CH₃ torsion in 1-bromo-1-chloro-1-fluoroethane: the A–E splitting

The CH₃ group of 1-bromo-1-chloro-1-fluoroethane (SMILES CC(F)(Cl)Br) turns about its C–C bond. In cm⁻¹, on 2π-periodic functions,

H = −5.25 d²/dφ² + V, V = 1671(1 − cos 3φ)/2 + 10(1 − cos 6φ)/2.

V was fitted to MP2/def2-TZVP energies along a relaxed scan, and F = 5.25 comes from the reduced moment of inertia; the rounded numbers define H.

H mixes the waves exp(imφ) only within a class of m modulo 3. Let E_A and E_E be the lowest levels for m ≡ 0 and m ≡ 1, and bound δ = E_E − E_A. All claims are about this model, not about experiment.

Bounds, including derived ones, are rounded outwards (lower ones down, upper ones up). Widths, ratios and the difference of two Ritz values come from the printed numbers.

With c = cos 3φ, V = 845.5 − 835.5c − 10c² ≥ 0. The positive function exp(bc) has local energy Hψ/ψ = V + 47.25(bc − b²(1 − c²)). At b = 2.88 that is 453.5896 − 699.42c + 381.9104c², least at c = 0.916, so by Barta's inequality both levels are at least 133.36.

In plane waves the diagonal is 5.25m² + 840.5, and m is coupled to m ± 3 by −417.75 and to m ± 6 by −2.5. For E_E keep the 7 waves m = −8, −5, −2, 1, 4, 7, 10, whose diagonal entries are 1176.5, 971.75, 861.5, 845.75, 924.5, 1097.75, 1365.5. The lowest eigenvector of this block is about (0.140, 0.343, 0.537, 0.577, 0.430, 0.224, 0.077), and gives E_E ≤ 143.2.

Since V ≥ 0 and E_E ≤ 143.2, on the omitted waves H − E_E is at least the diagonal matrix 5.25m² − 143.2, which is 492.05 at m = −11, 744.05 at m = 13, 885.8 at m = −14 and 1200.8 at m = 16, and larger beyond. Eliminating them (a Schur complement) therefore takes at most Σₘ H_am H_mb/(5.25m² − 143.2) from the block, as a matrix in a and b. The corners lose 417.75²/492.05 + 2.5²/885.8 = 354.68 at m = −8 and 417.75²/744.05 + 2.5²/1200.8 = 234.55 at m = 10; the off-diagonal entries beside them lose 2.12 and 1.40, and the diagonal loses 0.0127 at m = −5 and 0.00840 at m = 7. With 129.4 subtracted from its diagonal, the lowered block has the positive pivots 692.4, 587.7, 433.0, 309.9, 225.3, 181.2, 10. So E_E ≥ 129.4.

Keeping more waves of least |m| in each class gives (fewer than 3 do not bound δ, and are left out):

waves | E_A | E_E | δ | width/final δ | time
3 | ≤ 271.7 | ≤ 276.2 | no bound | – | 5 ms
5 | [−11, 165] | [−257, 168] | [−422, 179] | 4.4×10⁹ | 20 ms
7 | [133.25, 142.35] | [129.4, 143.2] | [−13, 10] | 1.7×10⁸ | 30 ms
9 | [138.72, 139.22] | [138.57, 139.33] | [−0.7, 0.7] | 1.0×10⁷ | 50 ms
11 | [138.941, 138.961] | [138.936, 138.968] | [−0.025, 0.027] | 380000 | 70 ms
13 | [138.94802, 138.94847] | [138.94789, 138.94876] | [−0.0006, 0.0008] | 10000 | 100 ms
15 | [138.9481430, 138.9481504] | [138.948141, 138.948157] | [−1.0×10⁻⁵, 1.4×10⁻⁵] | 170 | 200 ms
17 | [138.948144662, 138.948144744] | [138.94814477, 138.94814498] | [0.2×10⁻⁷, 3.2×10⁻⁷] | 2.2 | 200 ms
19 | [138.94814467734, 138.94814467798] | [138.9481448148, 138.9481448166] | [1.368×10⁻⁷, 1.393×10⁻⁷] | 0.018 | 200 ms
21 | [138.9481446774391, 138.9481446774428] | [138.948144815148, 138.948144815160] | [1.37705×10⁻⁷, 1.37721×10⁻⁷] | 0.00012 | 200 ms
23 | [138.9481446774396, 138.9481446774397] | [138.9481448151501, 138.9481448151503] | [1.377104×10⁻⁷, 1.377107×10⁻⁷] | 2.2×10⁻⁶ | 300 ms

With 3 waves the omitted floor, 189 at |m| = 6, is not above the rounded upper bound 271.7, so E_A has no Schur bound. Barta's bound misses E_A by 5.6, or 4.1×10⁷ times δ, and the Schur bound overtakes it with 9 waves. The two levels' brackets separate with 17 waves. The difference of two Ritz values is no bound: with 15 waves it is 6.6×10⁻⁶. For 1-bromo-1-chloro-1-fluoroethane the splitting is 4.1284 to 4.1285 kHz, 2.62×10⁻⁸ of the free rotor's value 5.25 cm⁻¹.

Changing one thing at a time:

change | waves | E_A | δ | lower end/1.377104×10⁻⁷
CD₃ (F = 2.65) | 29 | [99.388, 99.389] | [6.971×10⁻¹², 6.972×10⁻¹²] | 5.06×10⁻⁵
cos 6φ term dropped | 21 | [137.47, 137.48] | [1.47399×10⁻⁷, 1.47408×10⁻⁷] | 1.07
coefficient 1671 lowered to 1400 | 21 | [127.16, 127.17] | [8.969×10⁻⁷, 8.970×10⁻⁷] | 6.51
coefficient 1671 raised to 1900 | 23 | [148.19, 148.20] | [3.147×10⁻⁸, 3.148×10⁻⁸] | 0.229

Without the term in cos 6φ H is Mathieu's operator with q = 1671/47.25 ≈ 35.3651. The deep-well formula 283.5·√(2/π)·q^(3/4)·exp(−4√q) gives 1.532×10⁻⁷, which is 1.04 times the certified 1.47399×10⁻⁷.

Gaps and ratios use the printed bounds unless stated. Intermediate decimals and uncertified values are each rounded from full precision. The final splitting is the row with 23 waves.